The order of the levels of the soft-core Coulomb potential

In the continuum in three dimensions, H = −½∇² + V(r) in atomic units, with V(r) = −1/√(r² + 25). A level's label starts with its number of radial nodes plus ℓ + 1. In what order do the lowest levels come, and how short a proof does each step have?

Bounds are rounded outwards (lower ones down, upper ones up), and each staircase's heights away from the curve that it bounds, sometimes with an extra margin. Gaps between levels come from the printed numbers.

At a fixed energy ε, w = √r times the radial function obeys w″ = Qw in the variable ln r, with Q = (ℓ + ½)² + 2r²(V − ε). By Sturm's theorem its zeros count the sector's levels below ε, and raising Q can only remove zeros. So a staircase above Q can prove that one level is below ε, and a staircase below Q that the next is above. The table lists consecutive levels from a validated integration, with the running number of states, not counting spin. It then gives the gap to the next level, between the middles of their intervals and relative to the lower one's binding energy, a separating ε, and the fewest steps found for the two staircases, with at most 60 each and round radii.

level | E between | states | gap | ε | steps
1s | −0.1071 and −0.1070 | 1 | 36% | −0.08 | 5 + 3
2p | −0.06819 and −0.06818 | 4 | 22% | −0.061 | 10 + 11
2s | −0.05318 and −0.05317 | 5 | 19% | −0.046 | 13 + 9
3d | −0.04326 and −0.04325 | 10 | 14% | −0.041 | 16 + 14
3p | −0.03737 and −0.03736 | 13 | 17% | −0.034 | 17 + 23
3s | −0.03088 and −0.03087 | 14 | 9.0% | −0.029 | 40 + 16
4f | −0.02811 and −0.02810 | 21 | 7.3% | −0.0271 | 19 + 31
4d | −0.02607 and −0.02606 | 26 | 11% | −0.025 | 32 + 24
4p | −0.02328 and −0.02327 | 29 | – | – | –

Three of these pairs of staircases are written out below. On a step of height ±k², let a be k times its length in ln r. Then y = w′/w becomes k(y + k tanh a)/(k + y tanh a) for +k², and k(y − k tan a)/(k + y tan a) for −k². A finite first step starts w at y = k, and the last step adds a zero if it's entered with y < −k. A wall is an infinitely high step, which starts w at zero or ends the count. Each row gives the radius where a step ends, its height (proved in interval arithmetic), a, the new y and the zeros so far. The proof itself uses unrounded a and y.

For 2p < −0.061, Q = 2.25 + 0.122r² − 2r²/√(25 + r²), and a staircase above Q must give at least one zero:
r | height | a | y | zeros
2.6 | 2.26 | – | 1.503 | 0
3.7 | 0.68 | 0.2909 | 1.146 | 0
4.7 | −0.48 | 0.1657 | 0.8066 | 0
5.7 | −1.49 | 0.2355 | 0.4435 | 0
6.8 | −2.35 | 0.2705 | 0.01700 | 0
11 | −3.01 | 0.8345 | −1.877 | 0
13.5 | −0.83 | 0.1866 | −3.353 | 0
17 | 4.89 | 0.5098 | −8.039 | 0
25.5 | 31.54 | 2.277 | 6.324 | 1
∞ | wall | – | – | 1

For 2s > −0.061, Q = 0.25 + 0.122r² − 2r²/√(25 + r²), and a staircase below Q must give at most one zero:
r | height | a | y | zeros
0.6 | 0.15 | – | 0.3873 | 0
1.1 | −0.08 | 0.1714 | 0.2735 | 0
1.6 | −0.42 | 0.2428 | 0.1023 | 0
2.15 | −0.89 | 0.2787 | −0.1627 | 0
2.75 | −1.48 | 0.2994 | −0.5614 | 0
3.5 | −2.27 | 0.3633 | −1.322 | 0
4.5 | −3.31 | 0.4572 | −3.449 | 0
13 | −5.61 | 2.513 | −0.8384 | 1
16 | −3.4 | 0.3829 | −1.935 | 1
20 | 0.93 | 0.2152 | −3.012 | 1
∞ | 10.24 | – | k ≈ 3.200 | 1

For 2s < −0.046, Q = 0.25 + 0.092r² − 2r²/√(25 + r²), and a staircase above Q must give at least two zeros:
r | height | a | y | zeros
1.15 | 0.26 | – | 0.5099 | 0
1.8 | −0.14 | 0.1676 | 0.3629 | 0
2.35 | −0.67 | 0.2182 | 0.1651 | 0
3 | −1.24 | 0.2719 | −0.1396 | 0
3.7 | −2 | 0.2966 | −0.5896 | 0
4.6 | −2.89 | 0.3701 | −1.443 | 0
8.8 | −4.03 | 1.302 | 5.418 | 1
14.5 | −7.82 | 1.397 | −0.8718 | 1
17 | −5.78 | 0.3824 | −2.153 | 1
20 | −1.75 | 0.2150 | −3.787 | 1
24 | 6.26 | 0.4562 | −7.688 | 1
35 | 43.66 | 2.493 | 7.921 | 2
∞ | wall | – | – | 2

For 3d > −0.046, Q = 6.25 + 0.092r² − 2r²/√(25 + r²), and a staircase below Q must give no zeros:
r | height | a | y | zeros
4.3 | 2.34 | – | 1.530 | 0
5.9 | 0.45 | 0.2122 | 1.131 | 0
7.2 | −0.81 | 0.1792 | 0.7883 | 0
8.6 | −1.82 | 0.2397 | 0.4013 | 0
15.5 | −2.68 | 0.9644 | −1.447 | 0
18 | −1.16 | 0.1611 | −2.075 | 0
21 | 1.37 | 0.1804 | −2.731 | 0
26.5 | 5.96 | 0.5679 | −3.472 | 0
∞ | 18.77 | – | k ≈ 4.332 | 0

For 3d < −0.041, Q = 6.25 + 0.082r² − 2r²/√(25 + r²), and a staircase above Q must give at least one zero:
r | height | a | y | zeros
3.7 | 6.26 | – | 2.502 | 0
5 | 2.98 | 0.5198 | 1.966 | 0
6 | 1.23 | 0.2022 | 1.616 | 0
6.9 | −0.01 | 0.01398 | 1.317 | 0
7.8 | −1.02 | 0.1238 | 1.025 | 0
8.7 | −1.89 | 0.1501 | 0.7342 | 0
9.8 | −2.62 | 0.1927 | 0.3843 | 0
11 | −3.33 | 0.2108 | −0.005905 | 0
14.5 | −3.85 | 0.5420 | −1.190 | 0
16.5 | −3 | 0.2238 | −1.877 | 0
18.5 | −1.4 | 0.1354 | −2.601 | 0
20.5 | 0.88 | 0.09630 | −3.421 | 0
23 | 4.68 | 0.2489 | −4.711 | 0
27 | 12.94 | 0.5768 | −8.909 | 0
39 | 53.61 | 2.692 | 8.042 | 1
∞ | wall | – | – | 1

For 3p > −0.041, Q = 2.25 + 0.082r² − 2r²/√(25 + r²), and a staircase below Q must give at most one zero:
r | height | a | y | zeros
2 | 1.09 | – | 1.044 | 0
2.8 | 0.15 | 0.1303 | 0.8109 | 0
3.5 | −0.76 | 0.1945 | 0.5402 | 0
4.1 | −1.58 | 0.1989 | 0.2640 | 0
4.8 | −2.51 | 0.2497 | −0.1344 | 0
5.5 | −3.41 | 0.2514 | −0.6202 | 0
6.4 | −4.48 | 0.3208 | −1.466 | 0
7.8 | −5.9 | 0.4805 | −3.987 | 0
17.5 | −8.17 | 2.310 | −0.3358 | 1
20 | −6.3 | 0.3352 | −1.269 | 1
22.5 | −3.76 | 0.2284 | −2.029 | 1
26 | −0.17 | 0.05961 | −2.907 | 1
32 | 6.61 | 0.5338 | −3.686 | 1
∞ | 22.98 | – | k ≈ 4.794 | 1